Power iteration with two-sided bounds for the Bose–Hubbard model on a trigonal bipyramid

The bonds ⟨ij⟩ are 1–2, 1–3, 1–4, 1–5, 2–3, 2–4, 2–5, 3–4, 3–5. N bosons have H = −Σ t(bᵢ†bⱼ + bⱼ†bᵢ) + Σ U nᵢ(nᵢ − 1)/2. Enclose the lowest eigenvalue E₀ for
  (a) N = 2; t = 1; U = −1
  (b) N = 2; t = 1 on 1–2, 1–3, 2–3 and 2 elsewhere; U = −1 on sites 4, 5 and 20 elsewhere
  (c) N = 2; t = 2; U = 2 on sites 4, 5 and −1 elsewhere
  (d) N = 2; t = 1; U = 2

Bounds are rounded outwards (lower ones down, upper ones up). Percentages come from the rounded numbers as printed.

(a) Use the symmetric wavefunction ψ of the N positions, labelled by the sites' occupations. A hop from a site with n bosons then carries a factor n. No off-diagonal element is positive, so by Perron–Frobenius some ground state is nonnegative and has every symmetry. Up to the site permutations (1 2 3), (1 2) and (4 5), the amplitudes (with their weights) are ψ₁ on 20000 (3), ψ₂ on 11000 (6), ψ₃ on 10010 (12), ψ₄ on 00020 (2), ψ₅ on 00011 (2). The weight w counts the configurations that share an amplitude, times N!/Π nᵢ!. H is symmetric for the squared norm Σ wψ², and ⟨H⟩ = Σ wψ(Hψ)/Σ wψ². On the amplitudes, H acts as
  (Hψ)₁ = −ψ₁ − 4ψ₂ − 4ψ₃
  (Hψ)₂ = −2ψ₁ − 2ψ₂ − 4ψ₃
  (Hψ)₃ = −ψ₁ − 2ψ₂ − 2ψ₃ − ψ₄ − ψ₅
  (Hψ)₄ = −6ψ₃ − ψ₄
  (Hψ)₅ = −6ψ₃

For any positive ψ, E₀ lies between the least and the greatest ratio Hψ/ψ (Collatz–Wielandt), taken entry by entry. A well-chosen constant minus H amplifies the ground state. Apply −1 − H repeatedly, removing common factors. Each row gives valid bounds, rounded outwards, with the first entry that sets each, and the best are kept:
ψ | Hψ | least ratio | greatest ratio
(1, 1, 1, 1, 1) | (−9, −8, −7, −7, −6) | −9.0000 (ψ₁) | −6.0000 (ψ₅)
(8, 7, 6, 6, 5) | (−60, −54, −45, −42, −36) | −7.7143 (ψ₂) | −7.0000 (ψ₄)
(52, 47, 39, 36, 31) | (−396, −354, −291, −270, −234) | −7.6154 (ψ₁) | −7.4615 (ψ₃)
(344, 307, 252, 234, 203) | (−2580, −2310, −1899, −1746, −1512) | −7.5358 (ψ₃) | −7.4482 (ψ₅)
The last ψ has ⟨H⟩ = −14091156/1874480 ≤ −7.5173.

Hence −7.5358 ≤ E₀ ≤ −7.5173, a gap of 0.28% of the trial energy's depth below the best unsymmetrized configuration (at −1). Numerically (uncertified) E₀ ≈ −7.5174, so the lower bound has over 99% of the slack.

(b) Now
  (Hψ)₁ = 20ψ₁ − 4ψ₂ − 8ψ₃
  (Hψ)₂ = −2ψ₁ − 2ψ₂ − 8ψ₃
  (Hψ)₃ = −2ψ₁ − 4ψ₂ − 2ψ₃ − 2ψ₄ − 2ψ₅
  (Hψ)₄ = −12ψ₃ − ψ₄
  (Hψ)₅ = −12ψ₃

Apply 16 − H repeatedly:
ψ | Hψ | least ratio | greatest ratio
(1, 1, 1, 1, 1) | (8, −12, −12, −13, −12) | −13.0000 (ψ₄) | 8.0000 (ψ₁)
(8, 28, 28, 29, 28) | (−176, −296, −298, −365, −336) | −22.0000 (ψ₁) | −10.5714 (ψ₂)
(304, 744, 746, 829, 784) | (−2864, −8064, −8302, −9781, −8952) | −11.7986 (ψ₄) | −9.4210 (ψ₁)
The last ψ has ⟨H⟩ = −143182802/12880450 ≤ −11.1162.

Hence −11.7986 ≤ E₀ ≤ −11.1162, a gap of 6.7% of the trial energy's depth below the best unsymmetrized configuration (at −1). Numerically E₀ ≈ −11.1270, so the lower bound has 98% of the slack.

(c) Now
  (Hψ)₁ = −ψ₁ − 8ψ₂ − 8ψ₃
  (Hψ)₂ = −4ψ₁ − 4ψ₂ − 8ψ₃
  (Hψ)₃ = −2ψ₁ − 4ψ₂ − 4ψ₃ − 2ψ₄ − 2ψ₅
  (Hψ)₄ = −12ψ₃ + 2ψ₄
  (Hψ)₅ = −12ψ₃

Apply 1 − H repeatedly:
ψ | Hψ | least ratio | greatest ratio
(1, 1, 1, 1, 1) | (−17, −16, −14, −10, −12) | −17.0000 (ψ₁) | −10.0000 (ψ₄)
(18, 17, 15, 11, 13) | (−274, −260, −212, −158, −180) | −15.2942 (ψ₂) | −13.8461 (ψ₅)
(292, 277, 227, 169, 193) | (−4324, −4092, −3324, −2386, −2724) | −14.8083 (ψ₁) | −14.1139 (ψ₅)
The last ψ has ⟨H⟩ = −21501236/1466134 ≤ −14.6652.

Hence −14.8083 ≤ E₀ ≤ −14.6652, a gap of 1.0% of the trial energy's depth below the best unsymmetrized configuration (at −1). Numerically E₀ ≈ −14.6681, so the lower bound has 98% of the slack.

(d) Now
  (Hψ)₁ = 2ψ₁ − 4ψ₂ − 4ψ₃
  (Hψ)₂ = −2ψ₁ − 2ψ₂ − 4ψ₃
  (Hψ)₃ = −ψ₁ − 2ψ₂ − 2ψ₃ − ψ₄ − ψ₅
  (Hψ)₄ = −6ψ₃ + 2ψ₄
  (Hψ)₅ = −6ψ₃

Apply 2 − H repeatedly:
ψ | Hψ | least ratio | greatest ratio
(1, 1, 1, 1, 1) | (−6, −8, −7, −4, −6) | −8.0000 (ψ₂) | −4.0000 (ψ₄)
(8, 10, 9, 6, 8) | (−60, −72, −60, −42, −54) | −7.5000 (ψ₁) | −6.6666 (ψ₃)
(38, 46, 39, 27, 35) | (−264, −324, −270, −180, −234) | −7.0435 (ψ₂) | −6.6666 (ψ₄)
(170, 208, 174, 117, 152) | (−1188, −1452, −1203, −810, −1044) | −6.9883 (ψ₁) | −6.8684 (ψ₅)
The last ψ has ⟨H⟩ = −5436756/783182 ≤ −6.9418.

Hence −6.9883 ≤ E₀ ≤ −6.9418, a gap of 0.67% of the trial energy's depth below the best unsymmetrized configuration (at 0). Numerically E₀ ≈ −6.9421, so the lower bound has over 99% of the slack.